The scattering parameter of the tail 1/r⁸ − 1/r¹² outside a hard core in two dimensions, |m| = 1, bounded by its Born series

In the continuum in two dimensions, H = −∇² + g v(r) (ħ = 1, mass ½), with v(r) = 1/r⁸ − 1/r¹² outside a hard core at r = 1, where the wavefunction vanishes. At zero energy and |m| = 1 the radial function R approaches r − a/r. How tightly do N Born terms confine a at g = −72 and g = 1500, and what changes with |m| = 2?

Bounds are rounded outwards (lower ones down, upper ones up), as is the limit on the eigenvalues x, but coefficients in formulas go to the nearest. Percentages, except shares of μ, come from the printed numbers.

Expand r R = Σ(−g)ⁿfₙ from the free solution f₀ = r² − 1. Later orders are bounded and solve −fₙ₊₁″ + fₙ₊₁′/r = v fₙ with fₙ₊₁(1) = 0. Then a = 1 + m₀g − m₁g² + m₂g³ − …, with mₙ = fₙ₊₁(∞).

v f₀ = 1/r⁶ − 1/r⁸ − 1/r¹⁰ + 1/r¹²
f₁ = 1/60 − 1/(24r⁴) + 1/(48r⁶) + 1/(80r⁸) − 1/(120r¹⁰)
m₀ = 1/60 ≈ 0.01666667
v f₁ = 1/(60r⁸) − 7/(120r¹²) + 1/(48r¹⁴) + 13/(240r¹⁶) − 7/(240r¹⁸) − 1/(80r²⁰) + 1/(120r²²)
f₂ = 731/6652800 − 1/(2880r⁶) + 7/(14400r¹⁰) − 1/(8064r¹²) − 13/(53760r¹⁴) + 7/(69120r¹⁶) + 1/(28800r¹⁸) − 1/(52800r²⁰)
m₁ = 731/6652800 ≈ 0.0001098785
m₂ = 12239/13837824000, m₃ ≈ 7.308582×10⁻⁹, m₄ ≈ 6.067859×10⁻¹¹, m₅ ≈ 5.042445×10⁻¹³, m₆ ≈ 4.191109×10⁻¹⁵

These are moments of a positive measure μ on the eigenvalues x of the Birman–Schwinger kernel K = √v (−∇²)⁻¹ √v, and a − 1 = ∫ g dμ/(1 + gx). Here Tr K = 1/80 = 0.0125 and Tr K² = 97/1330560 ≈ 0.000072902, which exceeds each x², so 0 < x < 1/117. For g > −117, Jensen's inequality for dμ shows that 1 + (g/60)/(1 + 731g/110880) is below a for repulsion and above it for attraction. For x dμ it gives a ≤ 1 + g/60 − (731g²/6652800)/(1 + 12239g/1520480). For (1 − 117x)dμ, whose mean is (m₁ − 117m₂)/(m₀ − 117m₁) = 6809/4056480, it gives a ≥ 1 + 0.00474220g/(1 + 6809g/4056480) + 0.0119245g/(1 + g/117). With m₀m₂ − m₁² ≈ 2.6677×10⁻⁹, m₀m₃ − m₁m₂ ≈ 2.4627×10⁻¹¹ and m₁m₃ − m₂² ≈ 2.0787×10⁻¹⁴, the two-point Gauss rule sharpens the first formula to 1 + (g/60 + 0.0000439775g²)/(1 + 0.00923137g + 7.79215×10⁻⁶ g²). Decimals are shown rounded, while these formulas, the Born sums and the bounds use unrounded ones. The tables use such rules for N moments, fixing nodes at the ends of the range as needed (Radau, Lobatto), and gaps are relative to a − 1 as found by direct integration.

At g = −72 the sector has no bound state, since 72 < 117:
N | Born sum | lower | upper | gap
1 | −0.2000 | −2.12 | −0.20 | 74%
2 | −0.7696 | −1.681 | −1.28 | 15%
3 | −1.100 | −1.621 | −1.554 | 2.6%
4 | −1.296 | −1.602 | −1.5869 | 0.58%
5 | −1.414 | −1.5903 | −1.588440 | 0.072%
6 | −1.484 | −1.588577 | −1.5884953 | 0.0032%
Direct integration (uncertified) gives −1.5884965, so the four-term sum misses by 11% and the Gauss rule by 0.062%.

At g = 1500 the series diverges, its radius being below m₀/m₁ ≈ 151.7:
N | Born sum | lower | upper | gap
1 | 26.00 | 2.80 | 26.0 | 549%
2 | −221.2 | 3.29 | 8.12 | 114%
3 | 2764 | 4.31 | 7.10 | 66%
4 | −34240 | 4.82 | 6.42 | 38%
5 | 426500 | 4.88 | 5.39 | 12%
6 | −5317000 | 5.190 | 5.37 | 4.3%
7 | 6.629×10⁷ | 5.194 | 5.2327 | 0.92%
Direct integration (uncertified) gives 5.2243, so the upper bound has 75% of the slack at N = 4.

With |m| = 2, R approaches r² − a/r², r²R = Σ(−g)ⁿfₙ, f₀ = r⁴ − 1 and −fₙ₊₁″ + 3fₙ₊₁′/r = v fₙ with fₙ₊₁(1) = 0:
v f₀ = 1/r⁴ − 2/r⁸ + 1/r¹²
f₁ = 2/35 − 1/(12r²) + 1/(30r⁶) − 1/(140r¹⁰)
m₀ = 2/35 ≈ 0.05714286
v f₁ = 2/(35r⁸) − 1/(12r¹⁰) − 2/(35r¹²) + 7/(60r¹⁴) − 17/(420r¹⁸) + 1/(140r²²)
f₂ = 27/156800 − 1/(1050r⁶) + 1/(1152r⁸) + 1/(2450r¹⁰) − 7/(11520r¹²) + 17/(134400r¹⁶) − 1/(67200r²⁰)
m₁ = 27/156800 ≈ 0.0001721939
m₂ = 4999/5457816000, m₃ ≈ 5.201233×10⁻⁹
Now Tr K = 1/105 ≈ 0.0095238 and Tr K² = 17/470400 ≈ 0.000036139, so 0 < x < 1/166. For g > −166, 1 + 0.0323471g/(1 + 0.000705523g) + 0.0247958g/(1 + g/166) ≤ a ≤ 1 + 2g/35 − (27g²/156800)/(1 + 9998g/1879605). At g = −72 that is −4.607 ≤ a ≤ −4.561, around the integrated −4.5877, a gap of 0.82% instead of 2.6%. The Gauss rule 1 + (2g/35 + 0.000179138g²)/(1 + 0.00614831g + 2.49842×10⁻⁶ g²) gives a ≤ −4.5861. Numerically, the largest x is 1/173.1 instead of 1/120.3, and its share of μ 47% instead of 76%.